Zero-point energy of ¹²C⁸⁰Se from local energies

The ¹Σ⁺ state of ¹²C⁸⁰Se, not rotating, is modelled in cm⁻¹ on the whole line by

H = −4.67 d²/dx² + V, V = 56300y² − 2000y³ + 2000y⁴, y = 1 − e⁻ˣ < 1.

Here x = 1.7(r − 1.694) for a bond length r in Å, and the reduced mass 10.433 u gives the kinetic coefficient K = 4.67. V was fitted to CCSD(T)/def2-TZVPP energies from 1.48 to 1.98 Å (rms error 3 cm⁻¹ about its unrounded minimum) and made to keep a single well outside that range; the rounded numbers define H.

Enclose the lowest eigenvalue E₀, and test the spectroscopic formulas for ¹²C⁸⁰Se against it. All claims are about this model, not about experiment.

Bounds, including any figure marked "at least", are rounded outwards (lower ones down, upper ones up). Slacks and percentages come from the printed numbers.

Expanding, V = 56300(x² − 1.036x³ + 0.6721x⁴ + …). Perturbation theory then gives levels Y₀₀ + ωₑ(v + ½) − ωₑxₑ(v + ½)², with ωₑ = 2√(4.67·56300) = 1025.516455, ωₑxₑ = 4.681050 and Dunham's constant Y₀₀ = 0.081659.

A Morse curve D(y − η)² has levels (2v + 1)√(KD)(1 − η) − K(v + ½)². With D = 55809 and η = 4.1×10⁻⁵, V minus that curve is about −9.381×10⁻⁵ + 4.576y + 491y² − 2000y³ + 2000y⁴, which is at least −0.02 (lowest at y = −0.005). So

E₀ ≥ √(4.67·55809)·0.999959 − 4.67/4 − 0.02 ≥ 509.3.

For A = d/dx + W(y), H = K A†A + U with U = V − KW² + K(1 − y)dW/dy, so E₀ ≥ min U. A linear W repeats the Morse comparison. A term wy² in W would cancel the −2000y³ at w ≈ −1.95, and keeps U bounded below for |w| < √(2000/4.67) = 20.7. Take

W = −0.51774 + 109.824y − 1.95y²,
U ≈ 511.6263 − 0.01609y − 17.54y² + 0.2245y³ + 1982y⁴.

U has minima 511.5885 at y = −0.066 and 511.5865 at y = 0.067, so E₀ ≥ 511.586. That removes 96% of the Morse bound's slack. It is still 0.083 under the best upper bound below, 511.669127. In an uncertified grid solution the discarded K⟨A†A⟩ accounts for 3.7×10⁻⁵ cm⁻¹, and the rest is the mean of U above the bound.

From above, take φ = exp(−109.37x − 109.9e⁻ˣ). Integrating by parts, 219.8⟨yⁿ⁺¹⟩ = (1.06 − n)⟨yⁿ⟩ + n⟨yⁿ⁻¹⟩, so ⟨y⟩ = 0.004823, ⟨y²⟩ = 0.00455090698, ⟨y³⟩ = 2.4419×10⁻⁵ and ⟨y⁴⟩ = 6.18988×10⁻⁵. The kinetic energy is 4.67·109.37/2, and

E₀ ≤ ⟨H⟩ ≈ 255.378950 + 256.216063 − 0.048838 + 0.123798, at most 511.66998.

The local energy Hφ/φ ≈ 511.92 + 30.79y − 104.3y² − 2000y³ + 2000y⁴ has variance σ² = 2.5297. Also V ≥ 55800y² − 1, which puts E₁ above 1519. Temple's inequality, E₀ ≥ ⟨H⟩ − σ²/(E₁ − ⟨H⟩), then lowers ⟨H⟩ by 2.5297/(1519 − 511.66998) ≈ 0.002511, to E₀ ≥ 511.66746.

Now multiply φ by a polynomial F(y). Any positive ψ gives Barta's bound E₀ ≥ min Hψ/ψ, which is the factorization with W = −ψ′/ψ; a linear program chooses F for it. Temple's bound uses the F of lowest energy (Ritz's). Each slack is the distance below 511.669127, relative to the anharmonic shift |E₀ − ωₑ/2| = 1.09.

degree ≤ | Barta | slack | Temple | slack | Ritz (upper) | time
0 | 263.6 | 22800% | 511.66746 | 0.15% | 511.66998 | 300 ms
2 | 438.3 | 6730% | 511.6674 | 0.16% | 511.66993 | 400 ms
4 | 438.4 | 6720% | 511.669126 | 9.2×10⁻⁵% | 511.669127 | 500 ms
6 | none better | – | 511.669126 | 9.2×10⁻⁵% | 511.669127 | 800 ms
8 | none better | – | 511.669126 | 9.2×10⁻⁵% | 511.669127 | 1.6 s

As x → ∞ (y → 1) the local energy tends to V(1) − Kp² = 56300 − 4.67·109.37² = 438.408477 for every F that is positive at y = 1, because φ decays faster than the true state. No Barta bound of this form can pass that value.

No Barta bound in the table passes Temple's for φ alone. For ¹²C⁸⁰Se the best enclosure is 511.669126 ≤ E₀ ≤ 511.669127 cm⁻¹. Hence ωₑ/2 = 512.76 is too high by at least 1.0, ωₑ/2 − ωₑxₑ/4 = 511.5880 is too low by at least 0.081 and ωₑ/2 − ωₑxₑ/4 + Y₀₀ = 511.669624 is too high by at least 0.00049.

Gaps and ratios use the printed bounds unless stated. Intermediate decimals and uncertified values are each rounded from full precision. The final lower bound is the table's at degree 4, and the worked certificates are lower rungs.